Bound states of a waveguide link with two leads

· · · · A · ·
· · · B C · ·
· · · D E F ·
G · · H I · ·
J K L M N O P
↓ · · · · ↓ ·

A to P are unit squares. Each arrow continues its row or column to infinity. With hard walls, bound the eigenvalues λₙ of −∇² below the continuum.

Bounds are rounded outwards (lower ones down, upper ones up). Gaps and binding energies come from the printed numbers.

The leads are 1 wide, so the continuum's edge is π² = 9.869604. Cutting off the leads and separating these pieces, with Neumann conditions on all sides that aren't entirely wall, can only lower any level that lies below the edge:

piece | size | hard on | levels/π²
A, G | 1×1 | left, right, top | too high: 1 + (1/2)² = 5/4
BC, HI | 2×1 | left, right | (1/2)² + 0 = 1/4; too high: 1 + 0 = 1
DE | 2×1 | left | (1/4)² + 0 = 1/16; (3/4)² + 0 = 9/16; too high: (1/4)² + 1 = 17/16
F, P | 1×1 | right, bottom, top | too high: (1/2)² + 1 = 5/4
J | 1×1 | left | (1/2)² + 0 = 1/4; too high: (1/2)² + 1 = 5/4
KL | 2×1 | bottom, top | too high: 0 + 1 = 1
MN | 2×1 | bottom | 0 + (1/2)² = 1/4; (1/2)² + (1/2)² = 1/2; too high: 1 + (1/2)² = 5/4
O | 1×1 | top | 0 + (1/2)² = 1/4; too high: 1 + (1/2)² = 5/4

With eight values below 1, at most eight levels lie there. Hard walls around BCDEHIMN (2×4, with 5/16, 1/2 and 13/16) prove at least three.

Cut each lead off. A hard wall at the cut raises the levels. A Robin wall with the coefficient κ = √(t − ε), where t is that lead's threshold, can only lower any level that lies below the energy ε. With ε at the edge, finite elements (Lehmann–Goerisch from below, Ritz from above) bracket the count:

lead kept, in widths | Robin levels ≥ | hard levels ≤ | count | time
0 | 2.804, 4.449, 6.445, 7.062, 7.425, 9.047, 9.884 | 2.809, 4.490, 7.268, 8.863, 9.332, 9.695, 10.51 | 6 | 0.7 s
1/2 | 2.807, 4.474, 7.114, 7.742, 7.807, 9.073, 9.900 | 2.808, 4.478, 7.203, 8.221, 8.306, 9.175, 10.03 | 6 | 0.8 s
3/2 | 2.807, 4.476, 7.165, 7.930, 8.000, 9.093, 9.899 | 2.808, 4.477, 7.170, 7.961, 8.033, 9.108, 9.942 | 6 | 0.8 s

Putting ε at each level gives the lower bounds below, and trial tails that decay at the rate κ give the upper ones. Binding is the edge minus the upper bound.

n | κ | lower | upper | binding/edge | gap/binding
1 | 2.657 | 2.80721 | 2.80723 | 71.6% | 0.00028%
2 | 2.322 | 4.47626 | 4.47628 | 54.6% | 0.00037%
3 | 1.643 | 7.16718 | 7.16739 | 27.4% | 0.0078%
4 | 1.387 | 7.94485 | 7.94514 | 19.5% | 0.015%
5 | 1.361 | 8.01569 | 8.01601 | 18.8% | 0.017%
6 | 0.8772 | 9.09958 | 9.09991 | 7.80% | 0.043%

So exactly six levels lie below the edge. The maps give the trial probabilities in percent (uncertified), with the sign of ψ, or ± where both signs matter.

n = 1, with under 1% in the leads:
 ·  ·  ·  · <1  ·  ·
 ·  ·  ·  5  6  ·  ·
 ·  ·  · 18 24  1  ·
<1  ·  · 17 19  ·  ·
<1 <1 <1  5  5 <1 <1

n = 2, with under 1% in the leads:
  ·   ·   ·   ·  <1   ·   ·
  ·   ·   ·  −9 −13   ·   ·
  ·   ·   ·  −9 −13  <1   ·
 <1   ·   · +12 +12   ·   ·
 <1  <1  +1 +15 +15  +1  <1

n = 3, with 2% in the leads:
  ·   ·   ·   ·  +2   ·   ·
  ·   ·   · +12 +19   ·   ·
  ·   ·   ·  ±7  ±8  <1   ·
 <1   ·   ·  −7  ±8   ·   ·
 <1  <1  +1  +8 +15 +10  +1

n = 4, with 12% in the leads:
  ·   ·   ·   ·  <1   ·   ·
  ·   ·   ·  −2  −2   ·   ·
  ·   ·   ·  <1  +3  <1   ·
 −2   ·   ·  −3  +2   ·   ·
−17  −6  −3  −9  +5 +30  +4

n = 5, with 13% in the leads:
  ·   ·   ·   ·  <1   ·   ·
  ·   ·   ·  −1  −1   ·   ·
  ·   ·   ·  <1  +1  <1   ·
 +6   ·   ·  −1  ±1   ·   ·
+45 +12  <1  −3  ±2 +12  +2

n = 6, with 3% in the leads:
  ·   ·   ·   ·  <1   ·   ·
  ·   ·   ·  −6  +4   ·   ·
  ·   ·   · −24 +28  +9   ·
 <1   ·   · −11  +6   ·   ·
 <1  <1  <1  <1  +3  −5  −1